Which operators carry a lower bound: 4 electrons in 4 orbitals of the molecule S=C=NN1CO1 with its C2–N3–N4 angle at 120°

The molecule C₂H₂N₂OS (SMILES S=C=NN1CO1, with its heavy atoms numbered from the left), with its C2–N3–N4 angle set to 120°. Bond lengths in Å: S–C2 1.55; C2–N3 1.20. We keep 4 electrons in 4 localized RHF/6-31G* orbitals, and freeze the other 48. Filled in the mean field: 1 = sp(N3), 2 = π(C2–N3). Empty: 3 = π*(S–C2), 4 = π*(S–C2–N3).

Let a_p and b_p remove an up and a down electron from orbital p, and E_pq = a_p†a_q + b_p†b_q. Then H = Σ h_pq E_pq + ½ Σ (pq|rs) (E_pq E_rs − δ_qr E_ps) is defined by these rounded integrals, with h_pq = h_qp and (pq|rs) = (qp|rs) = (rs|pq). Any others are set to zero. That can drop small repulsion integrals, apart from their mean field, which we add to h. With that and the rounding, this H is only a model of the active space. Energies are in millihartree.
h11 = −2313, h22 = −2096, h33 = −1281, h44 = −1435, h12 = −1, h13 = 212, h14 = 17, h23 = 12, h24 = −292, h34 = 3
(11|11) = 689, (11|22) = 517, (11|33) = 371, (11|44) = 430, (22|22) = 552, (22|33) = 395, (22|44) = 479, (33|33) = 475, (33|44) = 435, (44|44) = 493
(12|12) = 43, (13|13) = 66, (14|14) = 30, (23|23) = 10, (24|24) = 129, (34|34) = 18
(11|13) = −128, (11|14) = −9, (11|23) = −6, (11|24) = 127, (22|13) = −45, (22|14) = −4, (22|23) = −3, (22|24) = 68, (22|34) = −2, (33|13) = 30, (33|23) = 3, (33|24) = −51, (44|12) = −3, (44|13) = −4, (44|14) = −2, (44|24) = −14
(12|13) = −2, (12|14) = 31, (12|23) = −6, (12|34) = −14, (13|14) = 3, (13|23) = 3, (13|24) = −67, (14|23) = −10, (14|24) = −6, (14|34) = −4, (23|24) = −6, (23|34) = −6

E₀ is the lowest energy of this finite-basis H for N↑ = 2 up and N↓ = 2 down electrons. Write u_p = a_p†a_p and d_p = b_p†b_p for the occupations. ⟨H⟩ is linear in the moments, the expectation values of normal-ordered products, which make up the reduced density matrices (RDMs). As H is real, we can take the state to be real, so that a product and its adjoint have the same moment. We also average every state over exchanging up and down, so that ⟨d1⟩ = ⟨u1⟩ and so on. Minimizing ⟨H⟩ over all values of the moments that meet a chosen set of necessary conditions is a semidefinite program, and gives a lower bound (the variational 2-RDM method, or bootstrap).

The N-representability conditions that we impose are:
- Sum rules: ⟨(N↑ − 2)X⟩ = ⟨(N↓ − 2)X⟩ = 0, where X is 1, a_p†a_q or b_p†b_q.
- Box bounds: a product of occupations has a moment between 0 and 1, and any other moment is within ±0.5.
- ⟨A†A⟩ ≥ 0 for each single operator A that is a product of one or two creators or annihilators.
- The square O†O has ⟨O†O⟩ ≥ 0 for every real combination O of the operators in a chosen basis, so that their moment matrix ⟨A†B⟩ is positive semidefinite. It has a block for each way of changing N↑ and N↓, up to exchanging them: a†a (with b†b and 1), a†b, aa, ba, a†a†, a†b†, a and a†. Complete blocks give the P (pair), Q (hole pair) and G (particle–hole) conditions.

This H is small enough to diagonalize, so we do that first. To make a trial state, we take the main kets of the exact lowest state, and optimize and round their amplitudes. This trial state, which we don't normalize, gives an upper bound. In its kets, pq creates the singlet pair a_p†b_q† + a_q†b_p†, and pp creates a_p†b_p†.
ψ = 500|11 22⟩ − 62|11 44⟩ − 25|22 33⟩ + 22|13 24⟩ + 16|13 22⟩ − 10|22 44⟩ + 7|13 44⟩ − 6|11 24⟩ − 6|12 34⟩ − 6|24 33⟩ − 4|11 33⟩ + 3|11 34⟩ − 3|12 44⟩ + 2|33 44⟩
Its energy is U ≈ −5627.850, and its correlation energy, counted from its first ket, is 33. The orbitals hold 1.98, 1.96, 0.02 and 0.04 electrons. By the gap we mean U minus the lower bound, and by a gain or loss a rise or fall of the lower bound. We also use E₀ to judge our progress and decide when to stop.

We start with all 101 operators in the basis. The bound is then −5628.340, and the gap is 0.490. Adding the T1 and T2 conditions as well, ⟨O†O + OO†⟩ ≥ 0 for every cubic O, would leave 0.052. The question is which of our operators the bound needs, if we let the gap grow to a limit of about 11. Choices are made before rounding, and ties or very near ties are broken arbitrarily. Gains, losses and computed bounds follow from the rounded gaps, so a very small gain or loss shows as zero. Moments, matrix entries, weights and other diagnostics are each rounded from unrounded values, so they can disagree in the last digits, or show as zero when small. Numbers are computed in floating point unless they are called proved. Proved bounds are rounded outwards, and the windows between them come from the printed numbers, as do percentages. By the minimizer we mean the optimal moments, taken near their analytic centre if they aren't unique.

Leaving aside the smallest blocks:
block | operators | gap without it | gap with no other block
a†a | 33 | 58.3 | 8.68
a†b | 16 | 0.732 | 648
aa | 6 | 0.490 | 2204
ba | 16 | 0.842 | 781
a†a† | 6 | 0.490 | 2204
a†b† | 16 | 1.296 | 686

The dual solution is a certificate: it writes ⟨H⟩ as the bound plus nonnegative terms, such as weighted squares. A term's slack is its value in ψ, so the slacks add up to the gap and show where the bound, or ψ, falls short. In a tight certificate, an operator's square can therefore have a large weight only if the operator nearly annihilates ψ. A certificate's split into squares isn't unique, so squares that we quote in different places can come from different splits.

These are some of the certificate's main squares:
weight | operator | slack
322 | b2†b4 + 0.53 a2†a4 + 0.36 u1 − 1.06 + … | 0.23
242 | a1†a3 + 0.45 b1†b3 − 0.33 a2†a4 + 0.61 + … | 0.08
210 | a1†b1† + 0.56 a2†b2† − 0.14 a1†b3† − 0.14 a3†b1† + … | 0.01
207 | a2†a4 + 0.24 u4 + 0.23 d1 − 0.55 + … | 0.05
194 | a1†b3 − 0.5 a2†b4 + 0.34 a1†b1 + 0.16 a2†b2 + … | 0.01
Since b2†b4 puts an electron into the nearly full π(C2–N3), it nearly annihilates ψ, and its square averages to only 0.021 there.
Since a1†a3 takes an electron from the nearly empty π*(S–C2), it nearly annihilates ψ, and its square averages to only 0.0088 there.

We first remove the whole of blocks aa, a and a†, which leaves a gap of 0.490. We then try removing each operator in turn, and drop u3, a4†a1, d3, a1†b2, a1†b4, a2†b1, a3†b4, a4†b1, a4†b3, b2a1, b3a1, b4a1, b1a2, b3a2, b4a2, b2a3, b4a3, b1a4, b3a4, a1†a2†, a1†a4†, a3†a4†, a1†b2†, a1†b4† and a2†b3†, which add little. That leaves a gap of 0.543. From here we remove one operator at a time. Removing an operator is like adding an infinite ε to its diagonal entry in the moment matrix. As ε grows, the bound falls at the rate Z, the operator's diagonal entry in the certificate's Gram matrix. But Z shrinks as other operators take over, at first over the range r = −Z/(dZ/dε). So Zr is a rough guide to the loss. It is usually too low, and far too low if the others can't take over fully. One extra solve gives Z and r for every operator, from the interior-point solver's Hessian on the central path at a barrier weight of gap/200. The first time, we try every removal by solving again. After that we try the four with the least Zr, five at random, and those that lost least when last tried. We take the one that loses least, and the tables show it with a random sample of the others that we tried.

Next we remove these, with the gap after each: b3†b2 → 0.546; a3†b2 → 0.554; a2†b3 → 0.566; a3†b2† → 0.586.

With 58 operators left, the gap is 0.586. We try 11 removals, and show 7.
operator | Z | r | Zr | loss
a3†a4 | 28 | 0.0042 | 0.12 | 0.311
u4 | 21 | 0.00058 | 0.012 | 0.024
d4 | 18 | 0.00056 | 0.010 | 0.026
b1a1 | 0.30 | 0.33 | 0.10 | 0.205
b1a3 | 7.2 | 0.0030 | 0.022 | 0.037
b4a4 | 65 | 0.0013 | 0.085 | 0.314
a4†b2† | 74 | 0.00056 | 0.041 | 0.178
We remove u4, which counts the up electrons in π*(S–C2–N3). That makes d2 matter more: its loss rises from 0.037 to 0.149.

With 57 operators left, the gap is 0.610. We try 13 removals, and show 6.
operator | Z | r | Zr | loss
u2 | 10 | 0.0011 | 0.011 | 0.022
b1†b3 | 257 | 0.000041 | 0.011 | 1.258
d2 | 53 | 0.0017 | 0.090 | 0.149
a4†b2 | 1.2 | 0.046 | 0.055 | 0.451
b1a3 | 7.3 | 0.0029 | 0.021 | 0.032
a1†a3† | 126 | 0.00093 | 0.12 | 0.155
We remove u2, which counts the up electrons in π(C2–N3). That makes d1 matter more: its loss rises from 0.293 to 0.530.

Next we remove a2†b2, which leaves a gap of 0.672.

With 55 operators left, the gap is 0.672. We try 11 removals, and show 7.
operator | Z | r | Zr | loss
a2†a1 | 12 | 0.0020 | 0.024 | 0.063
a1†b1 | 15 | 0.00064 | 0.010 | 0.033
a3†b1 | 0.26 | 0.25 | 0.065 | 0.190
a1†a3† | 124 | 0.00077 | 0.10 | 0.133
a2†a3† | 2.7 | 0.012 | 0.032 | 0.060
a2†b4† | 99 | 0.00065 | 0.064 | 0.250
a3†b1† | 51 | 0.00053 | 0.027 | 0.104
We remove a1†b1, which flips the spin in sp(N3).
The new minimizer has ⟨a3†b4†b3a4⟩ = 0.0028 (0.0013 in ψ; coefficient 36 in ⟨H⟩, counting every term with this moment) and ⟨u3d3⟩ = 0.0036 (0.0028 in ψ). For A = a3†b3, B = a1†b1 and C = a4†b4,
⟨A†A⟩ = ⟨u3⟩ − ⟨u3d3⟩ = 0.0060
⟨A†B⟩ = −⟨a1†b3†b1a3⟩ = −0.00606, ⟨B†B⟩ = ⟨u1⟩ − ⟨u1d1⟩ = 0.0060
⟨A†C⟩ = −⟨a3†b4†b3a4⟩ = −0.0028, ⟨B†C⟩ = −⟨a1†b4†b1a4⟩ = 0.0011, ⟨C†C⟩ = ⟨u4⟩ − ⟨u4d4⟩ = 0.0046
So O = A + 0.9B + 0.4C has ⟨O†O⟩ = −0.00076, against 0.0012 in ψ.

Next we remove these, with the gap after each: b1a3 → 0.751; a2†a1 → 0.792.

With 52 operators left, the gap is 0.792. We try 10 removals, and show 7.
operator | Z | r | Zr | loss
a4†a3 | 10 | 0.0029 | 0.029 | 0.045
b1†b4 | 50 | 0.00088 | 0.044 | 30.0
b2†b3 | 39 | 0.00038 | 0.015 | 10.03
b2a4 | 5.3 | 0.0036 | 0.019 | 0.041
a2†a3† | 2.4 | 0.012 | 0.029 | 0.051
a1†b3† | 39 | 0.00054 | 0.021 | 0.048
a4†b4† | 3.6 | 0.23 | 0.83 | 1.427
We remove b2a4, which takes a pair from π(C2–N3) and π*(S–C2–N3).
The new minimizer has ⟨a2†b2†b4a4⟩ = −0.12334 (−0.119 in ψ; coefficient 258 in ⟨H⟩), ⟨u1d1⟩ = 0.98, ⟨u2d2⟩ = 0.9730, ⟨u2d4⟩ = 0.0054, ⟨u4d4⟩ = 0.01646, ⟨d2a2†a4⟩ = −0.0098, ⟨d4a2†a4⟩ = 0.00287, ⟨a1†b1†b2a2⟩ = 0.003, ⟨a1†b1†b4a2⟩ = 0.000 and ⟨a1†b1†b4a4⟩ = −0.0233. For O = b4a4 − 0.3 b2a4 + 0.12 b2a2 + 0.02 b1a1,
⟨O†O⟩ = ⟨u4d4⟩ + 0.09⟨u2d4⟩ + 0.0144⟨u2d2⟩ + 0.0004⟨u1d1⟩ − 0.6⟨d4a2†a4⟩ + 0.24⟨a2†b2†b4a4⟩ + 0.04⟨a1†b1†b4a4⟩ − 0.072⟨d2a2†a4⟩ − 0.012⟨a1†b1†b4a2⟩ + 0.0048⟨a1†b1†b2a2⟩ = 0.031349 (diagonal) − 0.031536 (cross terms) = −0.000187, against 0.00016 in ψ.

Next we remove these, with the gap after each: a1†b3† → 0.869; a3†b3 → 0.924.

With 49 operators left, the gap is 0.924. We try 11 removals, and show 6.
operator | Z | r | Zr | loss
u1 | 28 | 0.0011 | 0.031 | 0.126
a1†a3 | 386 | 0.00076 | 0.29 | 78.3
b1†b4 | 52 | 0.00086 | 0.045 | 30.1
b4†b3 | 51 | 0.00072 | 0.037 | 0.148
a3†b1 | 0.23 | 0.41 | 0.094 | 0.224
a2†a3† | 2.7 | 0.012 | 0.032 | 0.057
We remove a2†a3†, which puts a pair into π(C2–N3) and π*(S–C2).
The new minimizer has ⟨u4⟩ = 0.0219 (0.0211 in ψ) and ⟨u3⟩ = 0.0098 (0.0091 in ψ). For A = a2†a4†, B = a1†a3† and C = a2†a3†,
⟨A†A⟩ = 1 − ⟨u2⟩ − ⟨u4⟩ + ⟨u2u4⟩ = 0.00016
⟨A†B⟩ = ⟨a1†a3†a4a2⟩ = 0.00021, ⟨B†B⟩ = 1 − ⟨u1⟩ − ⟨u3⟩ + ⟨u1u3⟩ = 0.00027
⟨A†C⟩ = −⟨a3†a4⟩ + ⟨u2a3†a4⟩ = 0.0017, ⟨B†C⟩ = −⟨a1†a2⟩ + ⟨u3a1†a2⟩ = −0.0012, ⟨C†C⟩ = 1 − ⟨u2⟩ − ⟨u3⟩ + ⟨u2u3⟩ = 0.019
So O = A − 0.8B − 0.1C has ⟨O†O⟩ = −0.00035, against 0.000052 in ψ.

With 48 operators left, the gap is 0.981. We try 12 removals, and show 5.
operator | Z | r | Zr | loss
b1†b3 | 155 | 0.00029 | 0.045 | 62.3
d4 | 35 | 0.0012 | 0.042 | 10.36
a3†b1 | 0.23 | 0.39 | 0.090 | 0.217
a1†a3† | 91 | 0.00058 | 0.053 | 0.066
a1†b1† | 306 | 0.013 | 4.0 | 1.523
We remove a1†a3†, which puts a pair into sp(N3) and π*(S–C2).
The new minimizer has ⟨u4⟩ = 0.0220 (0.0211 in ψ) and ⟨u3⟩ = 0.0097 (0.0091 in ψ). For A = a2†a4† and B = a1†a3†,
⟨A†A⟩ = 1 − ⟨u2⟩ − ⟨u4⟩ + ⟨u2u4⟩ = 0
⟨A†B⟩ = ⟨a1†a3†a4a2⟩ = 0.00050, ⟨B†B⟩ = 1 − ⟨u1⟩ − ⟨u3⟩ + ⟨u1u3⟩ = 0.0002
So O = A − 0.8B has ⟨O†O⟩ = −0.00067, against 0.00013 in ψ.

Next we remove a2†a4†, which leaves a gap of 1.047.

With 46 operators left, the gap is 1.047. We try 11 removals, and show 6.
operator | Z | r | Zr | loss
1 | 428 | 0.0025 | 1.1 | 10.03
u1 | 31 | 0.0011 | 0.034 | 0.130
a2†a3 | 54 | 0.00077 | 0.042 | 11.61
b1†b3 | 102 | 0.00031 | 0.032 | 62.3
a4†b4 | 13 | 0.0041 | 0.053 | 0.067
a3†b4† | 0.11 | 0.66 | 0.073 | 0.130
We remove a4†b4, which flips the spin in π*(S–C2–N3).
The new minimizer has ⟨a2†b2†b4a4⟩ = −0.125 (−0.119 in ψ; coefficient 258 in ⟨H⟩) and ⟨d4a2†a4⟩ = 0.0033 (0.0028 in ψ; coefficient −56 in ⟨H⟩). For A = a2†b4, B = a4†b4, C = a4†b2 and D = a3†b1,
⟨A†A⟩ = ⟨u4⟩ − ⟨u2d4⟩ = 0.01672
⟨A†B⟩ = −⟨d4a2†a4⟩ = −0.00333, ⟨B†B⟩ = ⟨u4⟩ − ⟨u4d4⟩ = 0.0055
⟨A†C⟩ = −⟨a2†b2†b4a4⟩ = 0.1249, ⟨B†C⟩ = ⟨a2†a4⟩ − ⟨d4a2†a4⟩ = −0.0095, ⟨C†C⟩ = ⟨u2⟩ − ⟨u2d4⟩ = 0.973
⟨A†D⟩ = −⟨a1†b2†b3a4⟩ = −0.0185, ⟨B†D⟩ = −⟨a1†b4†b3a4⟩ = 0.001, ⟨C†D⟩ = −⟨a1†b4†b3a2⟩ = −0.003, ⟨D†D⟩ = ⟨u1⟩ − ⟨u1d3⟩ = 0.98
So O = A + 0.4B − 0.12C + 0.02D has ⟨O†O⟩ = −0.00043, against 0.00020 in ψ.

Next we remove a3†b4†, which leaves a gap of 1.239.

With 44 operators left, the gap is 1.239. We try 12 removals, and show 8.
operator | Z | r | Zr | loss
1 | 391 | 0.0031 | 1.2 | 10.09
u1 | 29 | 0.0013 | 0.038 | 0.120
a3†a2 | 1.0 | 0.48 | 0.48 | 0.734
b1†b3 | 112 | 0.00032 | 0.036 | 62.3
b2†b1 | 43 | 0.0046 | 0.20 | 1.499
a2†b4 | 48 | 0.0012 | 0.058 | 0.750
b1a1 | 0.30 | 0.38 | 0.11 | 0.188
b4a4 | 42 | 0.0017 | 0.071 | 0.124
We remove u1, which counts the up electrons in sp(N3). That makes d1 matter more: its loss rises from 0.508 to 5.10.

Next we remove these, with the gap after each: b4a4 → 1.485; b2a2 → 1.501.

With 41 operators left, the gap is 1.501. We try 12 removals, and show 8.
operator | Z | r | Zr | loss
a4†a3 | 23 | 0.0038 | 0.087 | 0.262
b2†b3 | 80 | 0.00087 | 0.070 | 10.28
b4†b1 | 0.78 | 0.45 | 0.35 | 0.922
b4†b3 | 151 | 0.0022 | 0.33 | 0.275
a1†b3 | 35 | 0.0070 | 0.25 | 0.839
a2†b2† | 144 | 0.071 | 10 | 1.372
a4†b1† | 29 | 0.0066 | 0.19 | 0.325
a4†b2† | 57 | 0.00073 | 0.042 | 0.336
We remove a4†a3, which moves an electron from π*(S–C2) to π*(S–C2–N3).
The new minimizer has ⟨a3†b4†b3a4⟩ = 0.0106 (0.001 in ψ; coefficient 36 in ⟨H⟩), ⟨u3⟩ = 0.0105, ⟨u2u3⟩ = 0.007, ⟨u3u4⟩ = 0.0035, ⟨u3a2†a4⟩ = 0.003 and ⟨a2†b3†b4a3⟩ = 0.003. For O = a4†a3 − b4†b3 + 0.7 a2†a3,
⟨O†O⟩ = 2[⟨u3⟩ − ⟨u3u4⟩] + 0.49[⟨u3⟩ − ⟨u2u3⟩] − 2⟨a3†b4†b3a4⟩ − 1.4⟨u3a2†a4⟩ − 1.4⟨a2†b3†b4a3⟩ = 0.0140 + 0.0017 − 0.0212 − 0.0042 − 0.0042 = −0.0139, against 0.0082 in ψ.

With 40 operators left, the gap is 1.763. We try 10 removals, and show 5.
operator | Z | r | Zr | loss
a2†a4 | 466 | 0.0052 | 2.4 | 5.53
b4†b3 | 154 | 0.0018 | 0.28 | 17.02
a4†b2 | 1.8 | 0.11 | 0.20 | 1.000
a2†b4† | 82 | 0.00087 | 0.071 | 0.302
a4†b1† | 28 | 0.0067 | 0.19 | 0.295
We remove a4†b1†, which puts a pair into sp(N3) and π*(S–C2–N3). That makes the constant matter more: its loss rises from 34.0 to 168.7.
The new minimizer has ⟨u1d2⟩ = 0.969 (0.973 in ψ) and ⟨d1a2†a4⟩ = −0.0108 (−0.0081 in ψ; coefficient 508 in ⟨H⟩). For A = a2†b1†, B = a4†b1† and C = a4†b3†,
⟨A†A⟩ = 1 − ⟨u1⟩ − ⟨u2⟩ + ⟨u1d2⟩ = 0.0027
⟨A†B⟩ = −⟨a2†a4⟩ + ⟨d1a2†a4⟩ = −0.0052, ⟨B†B⟩ = 1 − ⟨u1⟩ − ⟨u4⟩ + ⟨u1d4⟩ = 0.009
⟨A†C⟩ = ⟨a1†b2†b4a3⟩ = 0.051, ⟨B†C⟩ = −⟨a1†a3⟩ + ⟨d4a1†a3⟩ = −0.030, ⟨C†C⟩ = 1 − ⟨u3⟩ − ⟨u4⟩ + ⟨u3d4⟩ = 0.97
So O = A + 0.4B − 0.04C has ⟨O†O⟩ = −0.0016, against 0.00030 in ψ.

Next we remove a4†b2†, which leaves a gap of 2.265.

With 38 operators left, the gap is 2.265. We try 12 removals, and show 8.
operator | Z | r | Zr | loss
a1†a2 | 73 | 0.0023 | 0.17 | 49.5
a1†a4 | 327 | 0.0040 | 1.3 | 49.3
b2†b3 | 82 | 0.0020 | 0.16 | 10.54
d4 | 54 | 0.0014 | 0.076 | 48.9
a1†b3 | 51 | 0.0072 | 0.37 | 1.40
b3a3 | 96 | 0.027 | 2.6 | 0.395
a2†b4† | 43 | 0.0060 | 0.26 | 0.342
a4†b4† | 2.1 | 0.40 | 0.84 | 1.35
We remove a2†b4†, which puts a pair into π(C2–N3) and π*(S–C2–N3). That makes the constant matter more: its loss rises from 205.5 to 310.
The new minimizer has ⟨u2d2⟩ = 0.969 (0.974 in ψ) and ⟨a2†a4⟩ = −0.0027 (−0.0052 in ψ; coefficient −1168 in ⟨H⟩). For A = a2†b2†, B = a2†b4† and C = a4†b4†,
⟨A†A⟩ = 1 − 2⟨u2⟩ + ⟨u2d2⟩ = 0.0166
⟨A†B⟩ = −⟨a2†a4⟩ + ⟨d2a2†a4⟩ = −0.0065, ⟨B†B⟩ = 1 − ⟨u2⟩ − ⟨u4⟩ + ⟨u2d4⟩ = 0.004
⟨A†C⟩ = ⟨a2†b2†b4a4⟩ = −0.125, ⟨B†C⟩ = −⟨a2†a4⟩ + ⟨d4a2†a4⟩ = 0.009, ⟨C†C⟩ = 1 − 2⟨u4⟩ + ⟨u4d4⟩ = 0.97
So O = A + 0.7B + 0.1C has ⟨O†O⟩ = −0.0046, against 0.0011 in ψ.

With 37 operators left, the gap is 2.607. We try 14 removals, and show 6.
operator | Z | r | Zr | loss
a1†a2 | 76 | 0.0026 | 0.20 | 49.5
b2†b3 | 85 | 0.0022 | 0.19 | 10.66
b2†b4 | 46 | 0.0036 | 0.17 | 120.9
d4 | 49 | 0.0020 | 0.10 | 106.7
a2†b4 | 33 | 0.010 | 0.33 | 1.32
a3†b1 | 0.42 | 0.52 | 0.22 | 0.41
We remove a3†b1, which moves an electron from sp(N3) to π*(S–C2) and flips its spin.
The new minimizer has ⟨a1†b2†b3a4⟩ = 0.037 (0.012 in ψ; coefficient −40 in ⟨H⟩) and ⟨a1†b1†b3a3⟩ = −0.068 (−0.049 in ψ; coefficient 132 in ⟨H⟩). For A = a1†b3, B = a2†b4, C = a3†b1 and D = a4†b2,
⟨A†A⟩ = ⟨u3⟩ − ⟨u1d3⟩ = 0.0047
⟨A†B⟩ = −⟨a1†b4†b3a2⟩ = −0.0015, ⟨B†B⟩ = ⟨u4⟩ − ⟨u2d4⟩ = 0.0194
⟨A†C⟩ = −⟨a1†b1†b3a3⟩ = 0.068, ⟨B†C⟩ = −⟨a1†b2†b3a4⟩ = −0.037, ⟨C†C⟩ = ⟨u1⟩ − ⟨u1d3⟩ = 0.98
⟨A†D⟩ = −⟨a1†b2†b3a4⟩ = −0.037, ⟨B†D⟩ = −⟨a2†b2†b4a4⟩ = 0.125, ⟨C†D⟩ = −⟨a1†b4†b3a2⟩ = 0.00, ⟨D†D⟩ = ⟨u2⟩ − ⟨u2d4⟩ = 0.97
So O = A − 0.8B − 0.1C + 0.1D has ⟨O†O⟩ = −0.0079, against 0.0026 in ψ.

Next we remove these, with the gap after each: a4†b3† → 3.47; a2†b1† → 3.48; b1a1 → 3.99; b3a3 → 3.99; a3†b1† → 4.56; a3†a2 → 5.80; a4†b2 → 7.20; a1†b3 → 7.40; a2†b4 → 7.40; a4†b4† → 10.09.

Every removal that we try now would take the gap past our limit, so we stop. A check of all the removals shows that the cheapest, of a4†a2, would raise it to 13.75. We end with these 26 operators, for which the bound is −5637.94 and the gap is 10.09:
Block a†a: all but u1, a2†a1, u2, a3†a2, u3, a4†a1, a4†a3, u4, b3†b2 and d3
Block a†b†: a1†b1†, a2†b2†, a3†b3†

Losses don't add. Two operators that can stand in for each other lose more together than the sum, and two that need each other lose less. We try a random 40 of the 286 pairs that share an orbital or a block. These are the three that lose most relative to the sum, the two that lose least, and three more at random:
A | B | without A | without B | without both
a1†a4 | b4†b2 | 90.5 | 17.73 | 108.6
a2†a3 | b4†b3 | 76.6 | 32.2 | 96.3
a2†a4 | d4 | 223.3 | 156.3 | 349
a3†a1 | b2†b1 | 4.92 | 21.4 | 28.3
a3†a4 | b4†b3 | 39.4 | 32.2 | 88.9
b2†b1 | a2†b2† | 21.4 | 10.36 | 74.0
b2†b4 | b4†b2 | 119.4 | 17.73 | 260.2
b3†b1 | a3†b3† | 8.69 | 12.77 | 25.7

For comparison, a greedy search upwards from an empty basis picks these, with the gap after each: a1†b1, a1†b3 and a3†b3 → 2547; a1†b2, a1†b4 and a3†b4 → 2051; a2†b2, a2†b4 and a4†b4 → 1255; a4a1, a3a2 and a4a3 → 789; a2†b1 → 653; a3†b2 → 536; a4†b2 → 406; a2a1 → 321; a2†b3 → 256.8; a4†b1 → 196.6; a3†b1 → 153.3; a3a1 → 111.9; a4†b3 → 75.6; a4a2 → 67.4; a1†a3, a4†a2, b2†b4 and b3†b1 → 45.0.

The sum-of-squares certificate for the conditions that we chose, rounded to rational numbers and verified in exact arithmetic, proves E₀ ≥ −5637.95. These are some of its main squares:
weight | operator | slack
620 | a2†a4 + 0.51 d1 − 0.44 a1†a3 − 0.82 + … | 1.8
322 | a1†b1† + 0.23 a2†b2† + 0.08 a3†b3† | 1.2
303 | a1†a4 − 0.54 a2†a3 − 0.46 a1†a2 + 0.24 b2†b1 + … | 1.9
204 | a1†a3 − 0.72 d1 + 0.27 b1†b3 + 0.85 + … | 0.7
154 | b1†b2 − 0.78 b4†b3 + 0.53 b2†b1 − 0.46 b3†b4 + … | 0.4
128 | d4 + 0.92 d2 + 0.48 b2†b4 − 1.14 + … | 0.2
To see why d1 and the constant go together, note that d1|11 22⟩ = |11 22⟩. So this ket of ψ is annihilated by d1 − 1. Its square averages to 0.009 in ψ, against 1.0 for d1 alone.
Note that a1†b1†|22 33⟩ = a3†b3†|11 22⟩. These kets have amplitudes −25 and 500 in ψ, so they cancel in a1†b1† + 0.05 a3†b3†. Its square averages to 0.00070 in ψ, against 0.0031 for a1†b1† alone.
Note that d2|11 22⟩ = |11 22⟩. So this ket of ψ is annihilated by d2 − 1. Its square averages to 0.021 in ψ, against 1.0 for d2 alone.

With the trial state, we have proved −5637.95 ≤ E₀ ≤ −5627.85, a window of 10.10, or 31% of ψ's correlation energy. Our earlier diagonalization gave E₀ ≈ −5627.90, so the lower bound is off by 10.05 and the upper by 0.05.